A nuclear rotor with a frozen quasiparticle at spin 41/2: bounds from sums of squares

A rigid core with rotational constants a_k = 2, 1, 6 carries a fixed angular momentum j = (0, 0, 9/2). Its energy is Σ a_k (S_k − j_k)², less the constant 121.5. On the 42 states of S = 41/2, with [S_x, S_y] = iS_z,
H = 2 S_x² + S_y² + 6 S_z² − 54 S_z.
Bound the lowest eigenvalue E.

Bounds are rounded outwards (lower ones down, upper ones up). Gaps and percentages come from the printed numbers, unless stated otherwise.

A coherent state along the unit vector n has ⟨S_x²⟩ = 410 n_x² + 10.25, so ⟨H⟩ = 820 n_x² + 410 n_y² + 2460 n_z² − 1107 n_z + 92.25. At n = (0, √0.9271, 0.27), E ≤ 352.9. At the unrounded minimum the curvatures of ⟨H⟩/S are 40.00 and 185.4, so harmonic fluctuations would lower its 352.80 by (√185.4 − √40.00)²/4, to 339.51 (uncertified). With m the projection on the unrounded best n, the states m = 39/2 and 37/2 lie 113 and 221 above m = 41/2, and |⟨41/2|H|37/2⟩| ≈ 52.1. Mixing m ≥ 37/2 gives E ≤ 341.09, m ≥ 33/2 gives E ≤ 339.20, m ≥ 25/2 gives E ≤ 338.79 and m ≥ 9/2 gives E ≤ 338.77.

Berezin–Lieb. H is an integral over coherent-state projectors, which resolve the identity, of a function found by S_x → 21.5 n_x and S_x² → 21.5·22 n_x² − 10.75. So E is at least that function's minimum on the sphere. The function is 946 n_x² + 473 n_y² + 2838 n_z² − 1161 n_z − 96.75. Adding −473 (n² − 1) and completing squares, E ≥ −96.75 + 473 − 580.5²/2365 ≥ 233.7.

Real squares. Adding −1 times the Casimir S_x² + S_y² + S_z² = 440.75 gives H − 440.75 = S_x² + 5 S_z² − 54 S_z. Completing each square, E ≥ 440.75 − 27²/5 ≥ 294.9. Equality would need the sharp values S_x = 0 and S_z = 5.4, against ΔS_x ΔS_y ≥ |⟨S_z⟩|/2 = 2.7. Complex squares A†A, with A linear in the spin, could also use the commutators, but here the best of them give only 294.96.

Diagonalization gives E ≤ 338.7685, which is about 14.0 below the best coherent state's 352.80. Gaps are shares of that 14.0. The harmonic estimate is too high by 5.3%. The best sums of squares of polynomials of degree d in the spin give these bounds, beside the (uncertified) moments of their dual solutions. Each row has its own certificate, which isn't printed.
d | operators | E ≥ | gap | ⟨S_x²⟩ | ⟨S_y²⟩ | ⟨S_z²⟩ | ⟨S_z⟩ | time
1 | 4 | 294.9677 | 313% | 0.02 | 411.58 | 29.15 | 5.40 | 20 ms
2 | 9 | 338.0994 | 4.8% | 23.09 | 383.89 | 33.77 | 5.46 | 50 ms
3 | 16 | 338.7637 | 0.034% | 22.44 | 384.21 | 34.09 | 5.46 | 0.2 s
4 | 25 | 338.7682 | 0.0021% | 22.43 | 384.22 | 34.10 | 5.46 | 0.4 s
exact | – | 338.7684 | – | 22.43 | 384.23 | 34.10 | 5.46 | –

For other spins, with the linear terms multiplied by S/20.5, the energy, that scale and each method's gap are below. The row S = 41/2 uses the figures above, and the others unrounded ones.
S | E ≤ | scale | Berezin–Lieb | real squares | d = 1 | d = 2
5 | 31.6 | 3.81 | 722% | 268% | 268% | 19%
10 | 96.5 | 7.05 | 747% | 300% | 299% | 9.8%
41/2 | 338.8 | 14.0 | 750% | 313% | 313% | 4.8%
41 | 1226.9 | 27.7 | 747% | 317% | 317% | 2.3%
82 | 4649.7 | 55.2 | 746% | 320% | 320% | 1.2%